Quantum bond vibrations in a C₂₀H₁₄ skeleton with one six-membered ring and three seven-membered rings

In a Su–Schrieffer–Heeger model without Coulomb terms, 20 π electrons in all, each of spin ½, move on 20 carbon atoms, bonded along 1–2–3–4–5–6–7–8–9–10–11–12–1, 4–10, 7–20–19–18–17–8, 9–13–14–15–16–17. The one-electron matrix h has −t on each of the 23 bonds, and each t is the coordinate of its own untruncated oscillator, with the potential (t − 1)²/κ and the quantum ω. In units of an unstrained bond's hopping, κ = 0.4 and ω = 0.1. Enclose the ground energy E, counted from the free oscillators' zero-point energy.

Bounds are rounded outwards (lower ones down, upper ones up), and both terms of a bond's energy are rounded so as to lower it. The tables' gaps come from the printed numbers.

At t = 1, det(x + h) = x²⁰ − 23x¹⁸ + 221x¹⁶ − 1159x¹⁴ − 6x¹³ + 3634x¹² + 76x¹¹ − 7008x¹⁰ − 370x⁹ + 8220x⁸ + 872x⁷ − 5558x⁶ − 1022x⁵ + 1896x⁴ + 536x³ − 213x² − 88x − 7. The occupied Hückel levels are −2.485, −2.117, −1.819, −1.630, −1.466, −1.289, −1.127, −1.084, −0.532, 0.121, which before rounding give −26.858. A Lewis structure that doubles 1–2, 3–4, 5–6, 7–8, 9–10, 11–12, 13–14, 15–16, 17–18, 19–20, at t = 1.4, gives E ≤ −10·2.4 = −24.

At any geometry the electrons' energy is at least −tr|X|, with X = h − μ, and tr|X| ≤ tr(A + XA⁻¹X)/2 for every matrix A > 0. That is quadratic in the t's, so H lies above a set of softened harmonic oscillators. For μ = 0 and a diagonal A, each atom adds −A/2. A bond gains −ct², with c the mean of 1/A on its two atoms, and its ground energy is −c/(1 − κc) + (ω/2)(√(1 − κc) − 1).
A = 1.9, as in McClelland's bound, gives E ≥ −20·0.95 − 23(0.6667 + 0.0056) = −34.4629. Better, take A = 1.8 on the 14 atoms with two bonds and 2.2 on the six atoms with three bonds:
ten bonds of type 2–2: c = 5/9, 1 − κc = 7/9, energy −0.7143 − 0.006
eight bonds of type 2–3: c = 50/99, 1 − κc = 79/99, energy −0.633 − 0.0054
five bonds of type 3–3: c = 5/11, 1 − κc = 9/11, energy −0.5556 − 0.0048
So E ≥ −(14·1.8 + 6·2.2)/2 − 10·0.7203 − 8·0.6384 − 5·0.5604 = −34.3122.

From above, relaxing the bonds to t = 1 + κp, with p the bond order, moves the levels to −3.03, −2.60, −2.26, −2.02, −1.83, −1.57, −1.40, −1.36, −0.71, 0.07, at an elastic cost of 3.312. From the unrounded levels, that determinant gives E ≤ −30.127, and mixing in states with one phonon and one electron–hole pair gives E ≤ −30.183 (50 ms). The unrounded levels' HOMO–LUMO gap goes from 0.166 to 0.356. The tables give upper minus lower bound relative to the upper bound's gain over Hückel, here 3.325. The choice A = |X|, with μ at the Fermi level, makes the inequality exact at one geometry. At the relaxed one its diagonal is 1.56, 1.60, 1.53, 1.87, 1.60, 1.56, 1.93, 1.84, 1.83, 1.83, 1.55, 1.60, 1.58, 1.58, 1.63, 1.54, 1.93, 1.60, 1.68, 1.60. The first two rows are worked above, and each later bound is a separate certificate with a full matrix A.
A | E ≥ | gap
a number | −34.4629 | 129%
by number of bonds | −34.3122 | 124%
|X| with every t ≈ 1.23 | no bound: the oscillators are unstable | undefined
|X| at the relaxed geometry | −30.471 | 8.7%
optimized (30 ms) | −30.438 | 7.7%

At the relaxed geometry the comparison potential touches the true one and is convex, so for classical nuclei that geometry is the global minimum (to 10⁻⁶ in energy). The optimized A leaves frequencies of 0.52 to 0.90 times ω. Against the determinant it loses 0.311, 8.4% of that in the potential's minimum and 91.6% in zero-point energy, while the phonon admixture gains 0.056. Uncertified:
bonds | Hückel p | relaxed t | mean t in the lower bound
1–2 | 0.68 | 1.30 | 1.27
1–12 | 0.55 | 1.19 | 1.22
2–3 | 0.61 | 1.21 | 1.24
3–4 | 0.59 | 1.27 | 1.24
4–5 | 0.48 | 1.17 | 1.19
4–10 | 0.50 | 1.18 | 1.18
5–6, 15–16 | 0.77 | 1.33 | 1.31
6–7 | 0.47 | 1.16 | 1.18
7–8 | 0.56 | 1.23 | 1.22
7–20 | 0.56 | 1.24 | 1.23
8–9 | 0.42 | 1.15 | 1.17
8–17 | 0.55 | 1.23 | 1.22
9–10 | 0.55 | 1.25 | 1.22
9–13 | 0.54 | 1.20 | 1.21
10–11 | 0.48 | 1.17 | 1.20
11–12 | 0.73 | 1.32 | 1.28
13–14 | 0.72 | 1.31 | 1.29
14–15 | 0.53 | 1.19 | 1.20
16–17 | 0.43 | 1.16 | 1.17
17–18 | 0.63 | 1.25 | 1.25
18–19 | 0.63 | 1.26 | 1.26
19–20 | 0.69 | 1.27 | 1.27

one change | range of relaxed t | E ≥, relaxed A | E ≥, optimized A | E ≤ | gap
ω = 0.03 | as above | −30.231 | −30.227 | −30.145 | 2.5%
ω = 0.3 | as above | −31.158 | −30.947 | −30.274 | 20%
ω = 0.5 | as above | −31.844 | −31.391 | −30.348 | 30%
ω = 1 | as above | −33.559 | −32.369 | −30.490 | 52%
κ = 0.1 | 1.04 to 1.08 | −27.777 | −27.769 | −27.685 | 10%
κ = 0.2 | 1.08 to 1.16 | −28.684 | −28.665 | −28.515 | 9.1%
κ = 0.3 | 1.12 to 1.25 | −29.582 | −29.553 | −29.347 | 8.3%
κ = 1.2 | 1.39 to 2.07 | unstable | −37.514 | −37.025 | 4.8%
κ = 1.5 | 1.45 to 2.36 | unstable | −40.207 | −39.660 | 4.3%